Error bounds on the dipole moment μ_z of borepin

Borepin, C₆H₇B, is the planar ring BH–CH–CH–CH–CH–CH–CH, numbered 1 to 7 in that order. The ring atoms lie on a circle in the yz plane, with z pointing from its centre to B1 and numbers increasing from +z towards +y, and outside bonds are radial. Its bonds, and their symmetric copies, are B1–C2 = 1.53, C2–C3 = 1.38, C3–C4 = 1.42, C4–C5 = 1.38, B–H = 1.19 and C–H = 1.09 Å. Ĥ is the Coulomb Hamiltonian of 6 π electrons (42 more are frozen) in 7 orbitals: π₁² π₂² π₃² of Hartree–Fock (RHF) in cc-pVDZ, and the 4 virtual π combinations closest to the STO-3G space. Its rounded integrals define a finite-basis problem, not the continuum one. Energies are in mEh, with totals counted from E(RHF) = −255.954 Eh. The Fock levels are π₁ −479 (25% each on C4 and C5), π₂ −373 (28% each on C3 and C6), π₃ −315, π₄ 151 (25% each on C2 and C7), π₅ 170 (42% on B1), π₆ 417 (25% each on C4 and C5) and π₇ 442 (41% on B1). Percentages are uncertified weights of orbitals on atoms and, below, of vectors in excitations i → a of the RHF determinant (only the largest are listed).

ψ is the lowest of 254 ¹A₁ states (in C₂v), and A is the dipole moment μ_z, Σqz over all charges q, about the centre of nuclear charge (in D). Operators are projected on these states. Atomic orbitals are the valence STO-3G functions, projected on the active orbitals and Löwdin-orthogonalized. Enclose ⟨A⟩ in ψ from the means E, a and standard deviations σ, Δ of Ĥ, A in trial states φ: the normalized Møller–Plesset wavefunctions through a given order. A sharp floor under the second level may be used. Bounds are rounded outwards. Widths are taken from the printed bounds; other table entries, intermediate steps and diagnostics use unrounded values.

As an exception, ratios quoted in the text come from the printed numbers. Bounds on sin θ are rounded up, and the worst-case cos θ down.

The one-electron matrix of A has the rounded eigenvalues −8.31, −4.89, −4.83, 1.54, 1.55, 6.87, 6.9, and the frozen electrons add −6.67. Filling the unrounded ones from either end with 3 pairs gives A₋ = −42.8 ≤ A ≤ A₊ = 24. Shell by shell, RHF gives −6.665 (frozen electrons) + 2×2.891 (π₁) − 2×0.254 (π₂) − 2×0.349 (π₃) ≈ −2.09. The determinant's Δ² = 2×3.98² (π₃ → π₅) + 2×3.68² (π₂ → π₄) + 2×0.626² (π₃ → π₇) + … ≈ 7.75², and its σ² = 233² is 13% π₂ π₃ → π₄ π₅, 12% π₁ π₃ → π₄ π₆ and 7.9% π₃² → π₄². The second ¹A₁ level (46% π₃ → π₅), rounded down, is β = 154. A verified Cholesky factorization of Ĥ − β plus a rank-one term proves that only ψ lies below it (this step needs the whole matrix, and is not timed below).

Write ψ = φ cos θ + χ sin θ, with χ ⊥ φ. Any admixture of levels above β adds to the spread of φ's energy, so (Temple, Eckart) tan θ ≤ σ/(β − E), which for order 1 is 101.3/(154 + 57.9): at worst, sin θ = 0.432 and cos θ = 0.9018. If B ⪰ 0 has mean b in φ, Cauchy–Schwarz gives ⟨B⟩ ≥ ⟨ψ|B|φ⟩²/b ≥ (b cos θ − Δ sin θ)²/b for a positive bracket (Weinhold). Here a = −2.10 and Δ = 6.781. For B = A + 42.8 the bracket is 40.70×0.9018 − 6.781×0.432 = 33.77, so ⟨A⟩ ≥ −42.8 + 33.77²/40.70 ≈ −14.8. For B = 24 − A the bracket is 26.10×0.9018 − 6.781×0.432 = 20.61, so ⟨A⟩ ≤ 24 − 20.61²/26.10 ≈ 7.8.

The same steps for each trial state, with the milliseconds taken to find it, give:
φ | dimension | ms | E | σ | a | Δ | sin θ ≤ | lower | upper
RHF | 1 | <0.1 | 0.0 | 233 | −2.09 | 7.75 | 0.835 | −36.6 | 21.6
order 1 | 49 | <0.1 | −57.9 | 101 | −2.10 | 6.78 | 0.432 | −14.8 | 7.8
order 2 | 218 | 0.2 | −68.7 | 53.0 | −2.09 | 6.48 | 0.232 | −7.2 | 2.2
order 3 | 254 | 0.2 | −71.6 | 29.7 | −2.05 | 6.34 | 0.131 | −4.4 | 0.1
order 4 | 254 | 0.2 | −72.5 | 16.8 | −2.00 | 6.27 | 0.0742 | −3.2 | −0.9
order 6 | 254 | 0.3 | −72.8 | 5.31 | −1.93 | 6.21 | 0.0234 | −2.25 | −1.62
order 8 | 254 | 0.4 | −72.8 | 1.57 | −1.90 | 6.19 | 0.00693 | −1.99 | −1.81

The RHF value, −2.09, is first excluded by order 8, and that proves that correlation in this space raises ⟨A⟩ by 0.09 to 0.28 D. ⟨A⟩ is negative, as order 4 is the first to prove. The width at order 8 is 89% of 0.203, the distance from RHF's −2.090 to the uncertified true −1.887.

Diagonalization (uncertified) gives E₀ = −72.85 and ⟨A⟩ = −1.887, and locates the slack. For some of the trial states, the table compares the bound on sin θ that an exact E₀ would allow with the true value, and then shows what the error χ is made of and how much it changes ⟨A⟩:
φ | E − E₀ | Eckart's √((E − E₀)/(β − E₀)) | true sin θ | χ | cosine of χ and (A − a)φ | linear term, sin 2θ ⟨χ, Aφ⟩ | ⟨A⟩ − a
order 1 | 15 | 0.26 | 0.16 | 81% doubles | 0.087 | 0.18 | 0.21
order 2 | 4.1 | 0.14 | 0.086 | 69% doubles | 0.18 | 0.20 | 0.21
order 3 | 1.3 | 0.075 | 0.048 | 61% doubles | 0.27 | 0.16 | 0.16
order 4 | 0.39 | 0.042 | 0.027 | 54% doubles | 0.35 | 0.12 | 0.12
order 6 | 0.036 | 0.013 | 0.0080 | 45% doubles | 0.45 | 0.045 | 0.045

At order 2, the bound on sin θ is 2.7 times the truth: it allows for an error only 227 above E₀, while the root-mean-square excitation is 618. For order 2, (A − a)φ is 91% singles and χ mainly doubles, and taking the two as parallel overstates the linear term 5.6-fold.

With order 8's sin θ ≤ 0.00693, other observables are bounded too:
observable | range | RHF | a | Δ | lower | upper
C2–C3 spin correlation, the scalar product of the π spins on the two atoms, averaged over its C₂v images | [−0.75, 0.25] | −0.2438 | −0.3446 | 0.280 | −0.3485 | −0.3406
π population of B1, the number of electrons in its atomic orbital | [0, 2] | 0.355 | 0.334 | 0.508 | 0.327 | 0.342